The best order of 7 unequal ions in a linear harmonic trap

7 classical particles move on the x axis: 2 of kind A (charge q = 1, trap energy 0.5x²), 4 of kind B (charge q = 4, trap energy 0.5x²) and 1 of kind C (charge q = 6, trap energy 0.5x²). A pair at distance r adds qq′/r. Find the order in the ground state, and enclose its energy E₀.

Bounds, including the cost of other orders, are rounded outwards (lower ones down, upper ones up), and the closest rival's energy down and its slack up. Percentages come from the printed bounds.

Clusters first. Write each trap energy as kx²/2. The k total 7, so Lagrange's identity bounds the trap energy below by Σ_pairs kk′r²/14, and each pair can be minimized alone.
pair | number | energy | best r | minimum
AA | 1 | (1/14)r² + 1/r | 1.913 | 0.7841
AB | 8 | (1/14)r² + 4/r | 3.037 | 1.9759
AC | 2 | (1/14)r² + 6/r | 3.476 | 2.5892
BB | 6 | (1/14)r² + 16/r | 4.82 | 4.9790
BC | 4 | (1/14)r² + 24/r | 5.518 | 6.5243
So E₀ ≥ 77.74. The sum of a triple's three such pair energies has the minimum (certified as below) AAB 5.013 (×4), AAC 6.240 (×1), BAB 9.047 (×12), BAC 11.162 (×8), BBB 16.665 (×4), BBC 19.766 (×6). Each pair lies in 5 triples, and dividing the total by 5 gives E₀ ≥ 81.88. The 35 clusters of 4, divided by 10, give 87.54. The 21 clusters of 5, divided by 10, give 92.19.

In a fixed order each pair energy is convex in x′ − x, so it lies above its tangent at trial positions, a constant force qq′/r². The particles then decouple. With G the net force on one from the others, minimizing kx²/2 − Gx gives E ≥ E_trial − Σ (kx − G)²/(2k) for that whole order. Take BBBAABC at −5.01, −2.8, −0.89, 0.28, 0.99, 2.35, 5.09. For each later particle, a row gives the distance, the pair energy and the force on that particle.
B₁ | 2.21, 7.23982, 3.276 | 4.12, 3.8835, 0.943 | 5.29, 0.75614, 0.143 | 6, 0.66667, 0.111 | 7.36, 2.17391, 0.295 | 10.1, 2.37624, 0.235
B₂ | 1.91, 8.37696, 4.386 | 3.08, 1.2987, 0.422 | 3.79, 1.05541, 0.278 | 5.15, 3.1068, 0.603 | 7.89, 3.04183, 0.386
B₃ | 1.17, 3.4188, 2.922 | 1.88, 2.12766, 1.132 | 3.24, 4.93827, 1.524 | 5.98, 4.01338, 0.671
A₄ | 0.71, 1.40845, 1.984 | 2.07, 1.93237, 0.934 | 4.81, 1.2474, 0.259
A₅ | 1.36, 2.94118, 2.163 | 4.1, 1.46341, 0.357
B₆ | 2.74, 8.75912, 3.197
particle | G | kx | slack
B₁ | −5.003 | −5.01 | 2.5×10⁻⁵
B₂ | −2.799 | −2.8 | 5.0×10⁻⁷
B₃ | −0.92 | −0.89 | 0.00045
A₄ | 0.31 | 0.28 | 0.00045
A₅ | 0.985 | 0.99 | 1.3×10⁻⁵
B₆ | 2.322 | 2.35 | 0.00039
C₇ | 5.105 | 5.09 | 0.00011
The rows' pair energies sum to 17.09628 + 16.8797 + 14.49811 + 4.58822 + 4.40459 + 8.75912, and the trap adds 33.11065. The minimum for BBBAABC is therefore in [99.3352, 99.3367].

trial for BBBAABC | lower | upper | gap/E₀
equal spacing 1.7 from −5.1, matched to the equilibrium | 30 | 109 | 80%
equilibrium rounded to 0.1 | 99.15 | 99.36 | 0.21%
equilibrium rounded to 0.01 | 99.3352 | 99.3367 | 0.0015%
equilibrium rounded to 0.001 | 99.336521 | 99.336552 | 3.1×10⁻⁵%
Measured from the final upper bound, the cluster bounds leave 22%, 18%, 12% and 7.2%.

The closest rival, BBAABBC, taken at −4.74, −2.48, −1.12, −0.42, 0.74, 2.66, 5.36, has the unbalanced forces 0.028, −0.032, −0.032, 0.044, 0.0001, −0.013, 0.005, so it can't go below its energy less its slack, 99.560 − 0.003 = 99.557. Certifying all 54 orders (up to reflection) at their equilibria, in interval arithmetic, took 0.1 s. The table has the lowest 14 and the highest two.
rank | order | spacings | E, at least
1 | BBBAABC | 2.21, 1.91, 1.17, 0.71, 1.36, 2.75 | 99.336549
2 | BBAABBC | 2.25, 1.36, 0.70, 1.16, 1.92, 2.70 | 99.560
3 | BBABABC | 2.23, 1.39, 1.16, 1.17, 1.39, 2.73 | 99.777
4 | BBBABAC | 2.19, 1.90, 1.21, 1.23, 1.15, 2.27 | 101.62
5 | BABABBC | 1.79, 1.12, 1.23, 1.20, 1.91, 2.69 | 102.07
6 | BBABBAC | 2.22, 1.39, 1.14, 1.77, 1.13, 2.26 | 102.36
7 | BBBAACB | 2.20, 1.91, 1.18, 0.72, 1.64, 2.50 | 102.46
8 | BABBABC | 1.78, 1.10, 1.76, 1.16, 1.39, 2.71 | 102.58
9 | BBAABCB | 2.25, 1.36, 0.70, 1.15, 2.23, 2.45 | 102.92
10 | BBABACB | 2.23, 1.39, 1.15, 1.19, 1.68, 2.48 | 103.01
11 | BBBBAAC | 2.18, 1.89, 1.77, 1.07, 0.73, 2.25 | 103.05
12 | BAABBBC | 1.78, 0.71, 1.05, 1.76, 1.90, 2.67 | 103.71
13 | BBAACBB | 2.24, 1.38, 0.72, 1.38, 2.17, 2.19 | 104.12
14 | BBACABB | 2.22, 1.42, 1.37, 1.37, 1.42, 2.22 | 104.65
53 | ABBBCBA | 1.02, 1.77, 1.74, 2.03, 2.01, 1.01 | 122.40
54 | ABBCBBA | 1.02, 1.77, 1.99, 1.99, 1.77, 1.02 | 123.06
The first equilibrium's energy is at most 99.336550. So 99.336549 ≤ E₀ ≤ 99.336550, and the ground state is BBBAABC. Any inequivalent order costs at least 0.22 more, about 0.22% of E₀.